A moment bootstrap for the t–J model on the dimerized zigzag ladder at n = 1/2

Spin-½ electrons move on an infinite one-dimensional lattice with sites A and B in each cell, and the operators c are projected so that no site is doubly occupied. Each cell's bonds, with the far end's cell offset in brackets, are of three types:
  α (strong): A–B, with t = 1, J = 0.3
  β (weak): B–A(1), with t = 0.7, J = 0.15
  γ (second neighbours): A–A(1), B–B(1), with t = −0.5, J = 0.07
Each site has four bonds.

  H = Σ_bonds [−t T_ij + J(S_i·S_j − (1/4) n_i n_j)],

with T_ij = Σ_σ (c†_iσ c_jσ + h.c.), n_i = n_i↑ + n_i↓ and S_i the spin at i. There are n = 1/2 electrons per site, or 1 per cell, and e is the ground-state energy per site. Which families of operators raise the lower bound on e most?

Bounds on e are rounded outwards (lower ones down, upper ones up), and a tiny safety margin can shift even round values. Gaps and percentages come from the rounded bounds.

For any operators O_a, the matrix ⟨O_a† O_b⟩ is positive semidefinite. The expectation values (moments) of a ground state averaged over the symmetries of H obey this. So the least energy of all symmetric moments that do, and that have the given density, is a lower bound, which a sum of squares certifies. Sites are named by position, so B1 is site B of cell 1. The equation of motion
  [c↑(A1), H] = 0.5 [c↑(A0) + c↑(A2)] − 0.7 c↑(B0) − c↑(B1) − 0.0175 [n(A0) + n(A2)] c↑(A1) + 0.035([S(A0) + S(A2)]·σ c(A1))↑ − 0.25 n(A1) [c↑(A0) + c↑(A2)] + 0.5(S(A1)·σ [c(A0) + c(A2)])↑ − 0.0375 n(B0) c↑(A1) + 0.075(S(B0)·σ c(A1))↑ + 0.35 n(A1) c↑(B0) − 0.7(S(A1)·σ c(B0))↑ − 0.075 n(B1) c↑(A1) + 0.15(S(B1)·σ c(A1))↑ + 0.5 n(A1) c↑(B1) − (S(A1)·σ c(B1))↑
suggests which O to try, with σ the Pauli matrices.

Positive density matrices on single bonds, kept throughout, give e ≥ −1.3501. At that optimum the amplitudes g = ⟨c†_i↑ c_j↑⟩ around a site have Σg² = 4 × 0.250² ≈ 0.250, above Pauli's limit ⟨n↑⟩(1 − ⟨n↑⟩) = 0.250 × 0.750 ≈ 0.188. Operators are taken from windows: those of radius 0 to 2, counted in bonds, around the sites B0 A1 hold 2, 6 and 10 sites. Taking as O every c_i and c†_i in the largest window gives −0.7233. That optimum has Σg² = 0.183² + 0.038² + 2 × 0.116² ≈ 0.062. The site is empty, spin up or spin down with probabilities 0.500, 0.250 and 0.250, and Cauchy–Schwarz limits Σg² to 0.500 × 0.250 ≈ 0.125. With windows of radius 0, 1 and 2 this bound is −1.3501, −0.7775 and −0.7233.

Upper bounds come from trial states. Uncorrelated sites, filled at random, have energy −59/3200. A Fermi sea with one fixed spin direction on each site (a net spin of 0.25 per site) gives e ≤ −0.5634. Matrix-product states of bond dimension 16, 40 and 100 give e ≤ −0.5644, −0.5652 and −0.5654. A gap is the distance from a lower bound to −0.5654, relative to the energy −59/3200 + 0.5654 ≈ 0.5470 gained over the uncorrelated sites.

Each round now tries every remaining family and keeps the best. One-site operators fill the window of radius 2, and the others that of radius 1, which has 9 bonds. Here a pair i, j is a bond; a triple i, j, k is any three connected sites; l is two bonds from i; ñ_i = n_i − 2/3. Adjoints and all spin components are included. The 5-site ρ is the density matrix of the sites A0 B0 A1 B1 A2. A ground state also has ⟨[H, O]⟩ = 0, which is tried for number-conserving O of low degree whose equation needs no new moments. Trials above a size limit were skipped. Each entry is the rise of the rounded lower bound, in percent of the distance 0.1579 from −0.7233 to the upper bound, and 0 stands for anything under 0.05.
family | new moments at first | round 1 | round 2 | round 3 | round 4
{n_i, S_i, c†_i c_j} | 104 | 52.6 | 3.2 | 0.1 | not tried
c_i c_j | 32 | 0 | 0 | 0 | 0
ñ_i c_j | 73 | 20.8 | 2.8 | 0.4 | not tried
S_i c_j | 111 | 66.4 | 6.8 | kept | kept
S_i S_j | 33 | 0.9 | 0 | 0 | 0
c†_i c_j c_k | 446 | 45.8 | 6.8 | 2.5 | kept
c_i c_j c_k | 248 | 0 | 0 | 0 | 0.1
S_i c_l | 68 | 12.2 | 1.7 | 1.3 | not tried
S_i S_l | 20 | 0 | 0 | 0 | 0
5-site ρ | 509 | 78.0 | kept | kept | kept
⟨[H, O]⟩ = 0 | 0 | no equations | 2.7 | 0.3 | 0.2
Once 5-site ρ is in, the gain from ⟨[H, O]⟩ = 0 grows from 0% to 2.7%. Most of what S_i c_j offered in round 1 is also supplied by 5-site ρ. Most of what {n_i, S_i, c†_i c_j} offered in round 1 is also supplied by 5-site ρ.

In the ladder each row adds to those above it. The last columns are some uncertified means at one optimum. Sums and limits use their unrounded values.
added | moments | largest matrix | seconds for this solve alone | lower bound | gap | T_ij on α | S_i·S_j on α | T_ij on β | S_i·S_j on β | T_ij on γ | Σg² | its Cauchy–Schwarz limit
bonds only | 10 | 2 | <0.1 | −1.3501 | 143% | 1.000 | 0.000 | 1.000 | 0.000 | −1.000 | 0.250 | 0.125
c_i | 20 | 10 | <0.1 | −0.7233 | 29% | 0.734 | −0.100 | 0.154 | −0.317 | −0.464 | 0.062 | 0.125
5-site ρ | 529 | 30 | 0.4 | −0.6002 | 6.4% | 0.588 | 0.025 | 0.315 | 0.023 | −0.378 | 0.046 | 0.125
S_i c_j | 569 | 30 | 0.4 | −0.5894 | 4.4% | 0.659 | 0.011 | 0.236 | 0.004 | −0.331 | 0.044 | 0.125
c†_i c_j c_k | 840 | 100 | 1 | −0.5855 | 3.7% | 0.693 | 0.017 | 0.278 | 0.016 | −0.266 | 0.044 | 0.125
⟨[H, O]⟩ = 0 | 840 | 100 | 2 | −0.5852 | 3.6% | 0.706 | 0.015 | 0.259 | 0.016 | −0.265 | 0.044 | 0.125
A spin with four neighbours has Σ_j S_i·S_j ≥ −1.5. In the row 'c_i', a site holds a spin with probability 0.500, which allows −0.750, yet the sum is −0.819. The later rows respect this to 0.01.

From the bound −0.5852 after round 4, leaving out c_i costs 0.0069; S_i c_j costs 0.0038; c†_i c_j c_k costs 0.0037; 5-site ρ costs 0.0026; ⟨[H, O]⟩ = 0 costs 0.0003.

The gap 0.0198 of the best bound splits among the terms of H by the difference of their uncertified means:
term | coefficient per site | mean in the bound | in the best trial state | part of the gap
T_ij on α bonds | −0.5 | 0.7061 | 0.8185 | −0.0562
S_i·S_j on α bonds | 0.15 | 0.0151 | 0.0010 | −0.0021
n_i n_j on α bonds | −0.0375 | 0.1181 | 0.0730 | 0.0017
T_ij on β bonds | −0.35 | 0.2590 | 0.1222 | 0.0479
S_i·S_j on β bonds | 0.075 | 0.0161 | −0.0338 | −0.0037
n_i n_j on β bonds | −3/160 | 0.2287 | 0.2410 | −0.0002
T_ij on γ bonds | 0.5 | −0.2651 | −0.1933 | 0.0359
S_i·S_j on γ bonds | 0.07 | 0.0039 | −0.0456 | −0.0035
n_i n_j on γ bonds | −0.0175 | 0.2245 | 0.2291 | −0.0001
These approximate parts add up to 0.0197.

Result: −0.5852 ≤ e ≤ −0.5654, a gap of 3.6%.